Freezing one spin at a time: a lower bound for a seven-site piece of the triangular lattice in the Hubbard model

The sites, with one orbital each, lie on a triangular grid:

 1   2   3   4   5
   6           7

The eight nearest-neighbour bonds are 1–2–3–4–5, 1–6, 2–6, 4–7 and 5–7. The Hamiltonian is H = −t Σ hᵢⱼ + U Σ nᵢ↑nᵢ↓, where hᵢⱼ = Σσ (c†ᵢσ cⱼσ + h.c.) hops along a bond. Here t = 1 and U = 6, so energies are in units of t.

We bound E₀, the lowest energy of this finite lattice model with four electrons, from below using only 7×7 matrices.

Bounds are rounded outwards (lower ones down, upper ones up), unless marked “about”. Gaps and percentages come from the printed numbers.

The one-electron levels are −2.343, −2, −0.471, 1 (three times) and 1.814, so four free electrons close a shell below a gap of 1.529. Minimizing the one-body part and the interaction separately gives about −8.69. From above, the best determinant found, which breaks spin symmetry with |n↑ − n↓| up to 0.45, gives −5.361 and a Lanczos vector of spin 0 over 441 determinants gives E₀ ≤ −6.698, a correlation energy of 1.337.

Every multiplet has a state with two electrons of each spin. Write H = H↑ + H↓, where H↑ has the up spins' one-body terms and half of the interaction. The down electrons don't move in H↑ (a Falicov–Kimball model), so its minimum is found by freezing them on two sites, raising those by 3, and filling the lowest two levels. H↓ has the same minimum. There are 21 patterns, in 7 symmetry classes, and all were bounded in interval arithmetic in <0.01 s. A bond is cut if just one of its ends holds a frozen electron.

frozen on | equivalent patterns | bonds cut | moving electrons there | energy ≥
{1, 3} | 4 | 4 | 0.12 | −3.6277
{2, 3} | 2 | 3 | 0.12 | −3.5426
{1, 6} | 2 | 2 | 0.10 | −3.5188
{1, 5} | 4 | 4 | 0.15 | −3.4495
{1, 4} | 4 | 5 | 0.18 | −3.2719
{1, 2} | 4 | 3 | 0.22 | −3.0884
{2, 4} | 1 | 6 | 0.23 | −3.0473

With {1, 3} frozen, the filled levels are −2.084 and −1.544, and the next is 0.577. Before rounding, the filled levels add up to the table's first energy, so E₀ ≥ 2×(−3.6277) = −7.2554. That closes 72% of the distance from −8.69 to the upper bound and leaves 42% of the correlation energy.

Nothing yet makes the frozen and the moving electrons share one density, as the two spins do at Sᶻ = 0 in any multiplet. Adding Σ wᵢ(nᵢ↑ − nᵢ↓) to H↑ and subtracting it from H↓ leaves H unchanged, and keeps the halves mirror images. A moving electron now pays wᵢ and a frozen one −wᵢ. The table gives mean densities per spin and site for the pattern above, each rounded on its own, and tuned values of w, with w₁ = 0.

equivalent sites | frozen | moving | trial state | w
1, 5, 6, 7 | 1/4 | 0.28 | 0.29 | 0
2, 4 | 0 | 0.42 | 0.32 | 0.2
3 | 1 | 0.04 | 0.20 | −0.22

lowest patterns now | bonds cut | filled levels' sum ≥ | Σw over the pattern | energy ≥
{2, 3} | 3 | −3.4590 | −0.02 | −3.4390
{1, 6} | 2 | −3.4385 | 0 | −3.4385
{2, 4} | 6 | −3.0296 | 0.4 | −3.4296
{1, 4} | 5 | −3.2097 | 0.2 | −3.4097
{1, 5} | 4 | −3.3280 | 0 | −3.3280
{1, 2} | 3 | −3.0636 | 0.2 | −3.2636

So E₀ ≥ 2×(−3.4390) = −6.8780, and the gap shrinks by 68%, to 13% of the correlation energy. For other U and electron numbers N the same steps give:

U | N | a lowest pattern at w = 0 | bonds cut | E₀ ≥ | with tuned w | E₀ ≤ (determinant)
−4 | 4 | {2, 4} | 6 | −12.829 | −12.433 | −11.416
0.5 | 4 | {1, 3} | 4 | −8.485 | −8.403 | −8.384
2 | 4 | {1, 3} | 4 | −8.001 | −7.732 | −7.490
4 | 4 | {1, 3} | 4 | −7.556 | −7.179 | −6.313
8 | 4 | {1, 3} | 4 | −7.046 | −6.706 | −4.861
16 | 4 | {1, 6} | 2 | −6.654 | −6.426 | −4.145
6 | 2 | {1} | 2 | −4.505 | −4.440 | −4.347
6 | 6 | {1, 2, 5} | 5 | −5.568 | −5.188 | −3.484
6 | 8 | {1, 2, 4, 6} | 4 | 0.300 | 0.807 | 2.633
6 | 10 | {1, 2, 3, 4, 5} | 4 | 12.491 | 12.923 | 13.176